Weighted clusters for a compass–Heisenberg-type model on the fluorite net, K = −1, J = 0.3

Spins 1/2 with Pauli matrices σ = (X, Y, Z) sit on the infinite fluorite net (eight- and four-coordinated sites). Its 3D cell has three sites (A, B1, B2), and B1(0,1,0) is B1 shifted by (0,1,0) cells. Each cell's eight bonds are equivalent, with K = −1: x-bonds A–B1, A–B1(0,1,0), A–B2, A–B2(0,−1,0); y-bonds A–B1(1,0,0), A–B1(0,0,−1), A–B2(−1,0,0), A–B2(0,0,1).
H = Σ K σᵞᵢσᵞⱼ + J Σ σᵢ·σⱼ counts each bond once, with J = 0.3. Here γ is the bond's own axis. Bound the ground-state energy per site, e.

Bounds are rounded outwards (lower ones down, upper ones up). Gaps and percentages come from the printed numbers.

Let k be the mean of ⟨σᵞσᵞ⟩ over the bonds and c that of ⟨σ·σ⟩ over the bonds. Then e = −(8/3)k + 0.8 c. A symmetry that permutes the bonds' axes permutes X, Y and Z with them, by a rotation that includes time reversal if the permutation is odd. One bond is diagonal in Bell states, with levels 0.1, 1.3, −0.7, −0.7. Term by term, e ≥ −(8/3) × 0.7 > −1.8667.

Any state bounds e from above. These repeat a unit along the given cell vectors, perhaps with commuting or disjoint gates on top, so that interval arithmetic can evaluate them on the infinite lattice.
optimized unit | repeated by | e ≤
six unentangled spins | (1,0,1) (1,−1,−1) (0,1,0) | −1.3333
six spins with 16 commuting gates exp(−iθSᶻSᶻ), one a bond, in local axes | (1,0,1) (1,−1,−1) (0,1,0) | −1.3532
one 12-site cluster | (1,0,1) (1,−1,−1) (0,2,0) | −1.3483
one 12-site cluster joined by three 4-site gates | (1,1,1) (1,0,−1) (1,−1,1) | −1.3550

For Anderson's cluster bound, spread one cell's total couplings, −8 for k and 2.4 for c, over the matching terms in a cluster, to make an operator W. Averaged over its symmetry copies, ⟨W⟩ = 3e in the ground state, so e ≥ λ/3 for its lowest eigenvalue λ. The weights can be tuned, and other terms added with weights that cancel over equivalent places, since neither changes that average. These are six of 50 clusters tried with tuned weights, each the best trade-off of bound and simplicity in its size range, except IV, picked as a weaker contrast:
I, a bond with three of its ten neighbours: A, B1, B1(0,1,0), B2(−1,0,0), B2(0,0,1)
II, a bond with five of its ten neighbours: A, B1, B2(0,−1,0), B2(−1,0,0), B2(0,0,1), A(−1,0,0), A(0,0,1)
III, B1 with its four neighbours and four further sites: B1, A, A(−1,0,0), A(0,−1,0), A(0,0,1), B2(−1,0,0), B2(0,0,1), B2(−1,−1,0), B2(0,−1,1)
IV, A with its eight neighbours: A, B1, B2, B1(1,0,0), B1(0,1,0), B1(0,0,−1), B2(−1,0,0), B2(0,−1,0), B2(0,0,1)
V, B1 with its four neighbours and six further sites: B1, A, A(−1,0,0), A(0,−1,0), A(0,0,1), B2(0,−1,0), B2(−1,0,1), B2(−1,0,0), B2(0,0,1), B2(−1,−1,0), B2(0,−1,1)
VI, a hexagon with seven of its 22 neighbours and one further site: A, B1, A(−1,0,0), B1(−1,1,0), A(−1,1,0), B1(0,1,0), B2(−1,0,0), B2(0,0,1), A(−1,1,1), A(0,0,1), A(0,1,1), B1(0,1,1), B2(−1,0,1), B2(−1,1,1)

The table has certified lower bounds on e, with the number of free weights in brackets. The gap is from a row's best bound to the best trial state's energy, relative to that energy's magnitude, 1.3550.
cluster | sites | bonds | equal weights | tuned weights | added pair terms | added four-site terms | gap | seconds
I | 5 | 4 | −1.4779 | none free | none free | none free | 9.1% | <0.1
II | 7 | 8 | −1.4377 | −1.4289 (8) | −1.4245 (19) | −1.4219 (32) | 4.9% | 0.7
III | 9 | 12 | −1.4229 | −1.4111 (2) | −1.4108 (4) | −1.4098 (7) | 4.0% | 0.6
IV | 9 | 8 | −1.4486 | none free | none free | none free | 6.9% | 0.2
V | 11 | 16 | −1.4143 | −1.4022 (4) | −1.3998 (9) | not run | 3.3% | 1
VI | 14 | 24 | −1.4014 | −1.3976 (2) | −1.3968 (4) | not run | 3.1% | 8
On VI, tuned weights close 8.2% of the gap from −1.4014 and added pair terms 1.7%. The 7 sites of II beat the 9 of IV by 0.0267.

Number the sites of V from 1 to 11. Each row's terms share its weight evenly.
for | terms | equal weight | mean in a ground state of that W | tuned weight
k | 1–2, 1–3, 1–4, 1–5 | −2 | 0.575 | −5.4
k | 2–6, 3–7, 4–6, 5–7 | −2 | 0.674 | −1.2
k | 2–8, 2–9, 3–8, 3–10, 4–10, 4–11, 5–9, 5–11 | −4 | 0.558 | −1.4
c | 1–2, 1–3, 1–4, 1–5 | 0.6 | 0.167 | 2
c | 2–6, 3–7, 4–6, 5–7 | 0.6 | 0.379 | 0.5
c | 2–8, 2–9, 3–8, 3–10, 4–10, 4–11, 5–9, 5–11 | 1.2 | 0.131 | −0.1
Equal weights let k be 0.558 on 2–8 but 0.674 on the equivalent 2–6. Tuning gives these two terms the weights −0.18 and −0.30, and both means become 0.575 in a mixture of the tuned W's lowest states. With these rounded weights, interval Cholesky factorization proves W ≥ −4.2071, so e ≥ −1.4024. The table's −1.4022 comes from a separate certificate, with the weights tuned to seven decimals.

That optimum still tells apart operators that the lattice makes equivalent. Added terms equalize the set below, the best of up to four tried, using two of the five further free weights.
added terms | mean beforehand | weight
Z₁Z₂, Z₁Z₃, Z₁Z₄, Z₁Z₅ | 0.126 | 0.03
Z₂Z₆, Z₃Z₇, Z₄Z₆, Z₅Z₇ | 0.087 | −0.21
Z₂Z₈, Z₂Z₉, Z₃Z₈, Z₃Z₁₀, Z₄Z₁₀, Z₄Z₁₁, Z₅Z₉, Z₅Z₁₁ | 0.154 | 0.18
The six earlier weights are now −5.79, −0.59, −1.62, 2.11, 0.26, 0.03. With this rounding, W ≥ −4.2000, so e ≥ −1.4000, a gain of 0.0024. The table's −1.3998 comes from a separate certificate, with all nine free weights tuned to seven decimals.

The best lower bound is the table's entry for VI with added pair terms, whose certificate isn't printed. So −1.3968 ≤ e ≤ −1.3550, which is 0.0217 to 0.0635 below the unentangled state's −1.3333. Diagonalizing 12 sites with periods (1,1,1) (1,−1,1) (1,−1,−1) gives an uncertified −1.3869.
uncertified mean | optimum of cluster VI | best trial state | difference × coefficient in e
k | 0.5711 | 0.5311 | 0.1067
c | 0.1577 | 0.0767 | −0.0648
The last column adds up to 0.0419, which differs from cluster VI's gap of 0.0418 owing to rounding.

Retuning cluster V, without added terms, at other values of J gives these bounds, beside its uncertified means:
J | e ≥ | k | c
−0.3 | −2.3332 | 0.59 | 0.96
−0.1 | −1.8312 | 0.60 | 0.90
0.1 | −1.5136 | 0.59 | 0.27
0.5 | −1.3334 | 0.33 | −0.34
0.7 | −1.9304 | −0.11 | −1.20
1.1 | −3.2830 | −0.22 | −1.32
Used as a trial state at another J, the original ground state has energy e + ((8/3)c)(J − 0.3), which can't be below that row's bound. Since e ≤ −1.3550, J = 0.5 gives c ≥ (−1.3334 + 1.3550)/(8/15) ≥ 0.040 and J = 0.1 gives c ≤ (−1.5136 + 1.3550)/(−8/15) ≤ 0.298.